Where Temple's bound loses for ¹A₁, ³B₂ and ³A₁ in BH₂⁵⁺ (isosceles triangle with apex angle 120°, R = 0.6 bohr)

Two electrons move in the continuum around fixed nuclei: H(1) and H(2) are each a distance R from B, at an angle of 120°, where R = 0.6. In atomic units Ĥ = h₁ + h₂ + 1/r₁₂, with h = −∇²/2 − 1/r_H(1) − 5/r_B − 1/r_H(2). Energies omit the nuclear repulsion, 2·5/0.6 + 1/1.039 ≈ 17.629. The point group is C2v, with H(1) at (0, 0.52, −0.21), B at (0, 0, 0.09) and H(2) at (0, −0.52, −0.21). In each of the sectors ¹A₁ (totally symmetric), ³B₂ (transforming like y) and ³A₁, the levels are E₀ ≤ E₁ ≤ …, with each multiplet counted once. How is a trial function's residual spread over kinetic energy, and what does weighting it gain?

Bounds are rounded outwards (lower ones and ρ down, upper ones up), and gaps and percentages come from the printed numbers. Gaps, w and w·m are rounded up, and shares of ‖r‖² down.

Certified lower bounds on the levels of h include −15.835 (1a₁), −6.079 (1b₂), −5.786 (2a₁), −4.917 (3a₁), −2.840 (4a₁), −2.787 (2b₂) and −2.657 (3b₂). Their sums bound the levels of Ĥ, as the repulsion is positive. Bazley's projection, 1/r₁₂ ≥ (Q r₁₂ Q)⁻¹ with Q spanned by the pairs of 43 orbitals, restores part of it:

sector | some low configurations without repulsion | Bazley's E₀ ≥ | Bazley's E₁ ≥
¹A₁ | (1a₁)² −31.670, 1a₁ 2a₁ −21.621, 1a₁ 3a₁ −20.752 | −28.869 | −20.188
³B₂ | 1a₁ 1b₂ −21.914, 1a₁ 2b₂ −18.622, 1a₁ 3b₂ −18.492 | −20.621 | −17.900
³A₁ | 1a₁ 2a₁ −21.621, 1a₁ 3a₁ −20.752, 1a₁ 4a₁ −18.675 | −20.407 | −19.676

For a normalized ψ of K symmetrized correlated Gaussians, λ = ⟨Ĥ⟩ is an upper bound and r = (Ĥ − λ)ψ is the residual. If λ < ρ ≤ E₁, then (Ĥ − E₀)(Ĥ − ρ) ≥ 0, which gives Temple's E₀ ≥ λ − ‖r‖²/(ρ − λ). Even with half its kinetic energy, h is certified to stay above −29. So with T the electrons' kinetic energy and any s > 0, Ĥ + c ≥ (T + s)/2 for c = 58 + s/2. Dividing the product by Ĥ + c discounts the residual's short wavelengths, and gives the weighted bound E₀ ≥ λ − μ(ρ + c)/(ρ − λ) for a certified μ ≥ 2⟨r|(T + s)⁻¹|r⟩. Both norms are rounded up far enough to cover the rounding of λ.

Both norms come from m(t) = ⟨r|exp(−tT)|r⟩, in which kinetic energies above about 1/t are damped: ‖r‖² = m(0), and μ must be at least 2∫exp(−st)m(t)dt over t > 0. That integrand is convex, so trapezoids overestimate it, and any μ ≥ Σ w·m will do. The weight w is exp(−st) times the lengths of the intervals beside t, with 2/s for the unbounded one. Each sector's first table has m for several bases, and that sum for the largest, all rounded up. Its second compares some smaller bases' gaps with their error, estimated by the height δ of their λ above the best one.

¹A₁ has ρ = −20.188, s = 20 and c = 68:

t | m, K = 8 | m, K = 32 | m, K = 128 | w | w·m
0 | 101 | 14.4 | 3.42 | 2.00×10⁻⁷ | 6.84×10⁻⁷
2×10⁻⁷ | not computed | not computed | 0.252 | 1.00×10⁻⁶ | 2.52×10⁻⁷
1×10⁻⁶ | not computed | not computed | 0.0576 | 4.80×10⁻⁶ | 2.77×10⁻⁷
5×10⁻⁶ | not computed | 1.10 | 0.0158 | 1.90×10⁻⁵ | 3.01×10⁻⁷
2×10⁻⁵ | 46.8 | 0.506 | 0.00562 | 9.50×10⁻⁵ | 5.34×10⁻⁷
0.0001 | 18.5 | 0.221 | 0.00189 | 0.000480 | 9.08×10⁻⁷
0.0005 | 5.95 | 0.0711 | 0.000564 | 0.00189 | 1.07×10⁻⁶
0.002 | 1.89 | 0.0211 | 0.000145 | 0.00913 | 1.33×10⁻⁶
0.01 | 0.301 | 0.00458 | 1.91×10⁻⁵ | 0.0393 | 7.51×10⁻⁷
0.05 | 0.0447 | 0.000557 | 1.58×10⁻⁶ | 0.0516 | 8.16×10⁻⁸

The sum is at most 6.19×10⁻⁶. With μ = 6.19×10⁻⁶ and λ = −28.6768096 the gap is 6.19×10⁻⁶·47.812/8.4888096 ≤ 0.0000349, against Temple's 3.42/8.4888096 ≤ 0.403. So E₀ ∈ [−28.6768445, −28.6768096].

K | λ | δ | ‖r‖² | μ | Temple gap/δ | weighted gap/δ
2 | −28.157 | 0.520 | 300 | 1.10 | 72 | 13
4 | −28.547 | 0.130 | 186 | 0.274 | 171 | 12
8 | −28.652 | 0.0248 | 101 | 0.0580 | 481 | 13
16 | −28.6740 | 0.00281 | 44.3 | 0.00697 | 1858 | 14
32 | −28.67649 | 0.000320 | 14.4 | 0.000783 | 5301 | 14

³B₂ has ρ = −17.9, s = 20 and c = 68:

t | m, K = 16 | m, K = 64 | m, K = 256 | w | w·m
0 | 28.6 | 7.22 | 2.20 | 2.00×10⁻⁷ | 4.40×10⁻⁷
2×10⁻⁷ | not computed | not computed | 0.192 | 1.00×10⁻⁶ | 1.92×10⁻⁷
1×10⁻⁶ | not computed | 1.57 | 0.0278 | 4.80×10⁻⁶ | 1.34×10⁻⁷
5×10⁻⁶ | not computed | 0.377 | 0.00688 | 1.90×10⁻⁵ | 1.31×10⁻⁷
2×10⁻⁵ | 6.08 | 0.143 | 0.00254 | 9.50×10⁻⁵ | 2.42×10⁻⁷
0.0001 | 2.19 | 0.0485 | 0.000894 | 0.000480 | 4.30×10⁻⁷
0.0005 | 0.881 | 0.0143 | 0.000344 | 0.00189 | 6.51×10⁻⁷
0.002 | 0.356 | 0.00458 | 0.000142 | 0.00913 | 1.30×10⁻⁶
0.01 | 0.106 | 0.00110 | 3.27×10⁻⁵ | 0.0393 | 1.29×10⁻⁶
0.05 | 0.0199 | 0.000122 | 3.60×10⁻⁶ | 0.0516 | 1.86×10⁻⁷

The sum is at most 5.00×10⁻⁶. With μ = 5.00×10⁻⁶ and λ = −20.6052452 the gap is 5.00×10⁻⁶·50.1/2.7052452 ≤ 0.0000926, against Temple's 2.20/2.7052452 ≤ 0.814. So E₀ ∈ [−20.6053378, −20.6052452].

K | λ | δ | ‖r‖² | μ | Temple gap/δ | weighted gap/δ
1 | −18.638 | 1.97 | 175 | 2.76 | 120 | 95
2 | −20.056 | 0.549 | 175 | 0.833 | 148 | 35
4 | −20.450 | 0.155 | 122 | 0.256 | 309 | 32
8 | −20.565 | 0.0402 | 77.9 | 0.0761 | 727 | 36

³A₁ has ρ = −19.676, s = 20 and c = 68:

t | m, K = 16 | m, K = 64 | m, K = 256 | w | w·m
0 | 53.7 | 10.2 | 2.50 | 2.00×10⁻⁷ | 5.00×10⁻⁷
2×10⁻⁷ | not computed | not computed | 0.257 | 1.00×10⁻⁶ | 2.57×10⁻⁷
1×10⁻⁶ | not computed | not computed | 0.0526 | 4.80×10⁻⁶ | 2.53×10⁻⁷
5×10⁻⁶ | not computed | 1.35 | 0.0168 | 1.90×10⁻⁵ | 3.20×10⁻⁷
2×10⁻⁵ | not computed | 0.515 | 0.00735 | 9.50×10⁻⁵ | 6.99×10⁻⁷
0.0001 | 8.95 | 0.155 | 0.00296 | 0.000480 | 1.43×10⁻⁶
0.0005 | 3.05 | 0.0475 | 0.00116 | 0.00189 | 2.20×10⁻⁶
0.002 | 1.06 | 0.0157 | 0.000455 | 0.00913 | 4.16×10⁻⁶
0.01 | 0.257 | 0.00327 | 9.68×10⁻⁵ | 0.0393 | 3.81×10⁻⁶
0.05 | 0.0323 | 0.000445 | 1.02×10⁻⁵ | 0.0516 | 5.27×10⁻⁷

The sum is at most 1.42×10⁻⁵. With μ = 1.42×10⁻⁵ and λ = −20.392428 the gap is 1.42×10⁻⁵·48.324/0.716428 ≤ 0.000958, against Temple's 2.50/0.716428 ≤ 3.49. So E₀ ∈ [−20.393386, −20.392428].

K | λ | δ | ‖r‖² | μ | Temple gap/δ | weighted gap/δ
2 | −19.706 | 0.686 | 202 | 0.848 | 9815 | 1991
4 | −20.085 | 0.307 | 139 | 0.296 | 1107 | 114
8 | −20.307 | 0.0854 | 89.1 | 0.124 | 1653 | 111
16 | −20.371 | 0.0214 | 53.7 | 0.0369 | 3611 | 120

At most 2.72 m(t) of ‖r‖² can lie at kinetic energies T < 1/t, so the rest lies higher. That share is shown for the largest basis, using a lower bound on its ‖r‖². The table also gives the factors by which the error and the two norms fall as K grows, and the enclosure's width relative to the ionization energy (the ion's ground energy, from a separate trial function, less this level's upper bound: −15.834 + 28.676 = 12.842 for ¹A₁, −15.834 + 20.605 = 4.771 for ³B₂, −15.834 + 20.392 = 4.558 for ³A₁).

sector | share of ‖r‖² | K | δ falls by | μ by | ‖r‖² by | width | seconds for the largest basis
¹A₁ | 1 − 2.72·0.252/3.40 ≥ 79% at T > 5000000 | 8 → 32 | 78 | 74 | 7.0 | 0.00027% | 11
³B₂ | 1 − 2.72·0.192/2.19 ≥ 76% at T > 5000000 | 2 → 8 | 14 | 11 | 2.2 | 0.0019% | 37
³A₁ | 1 − 2.72·0.257/2.49 ≥ 71% at T > 5000000 | 4 → 16 | 14 | 8.0 | 2.6 | 0.021% | 36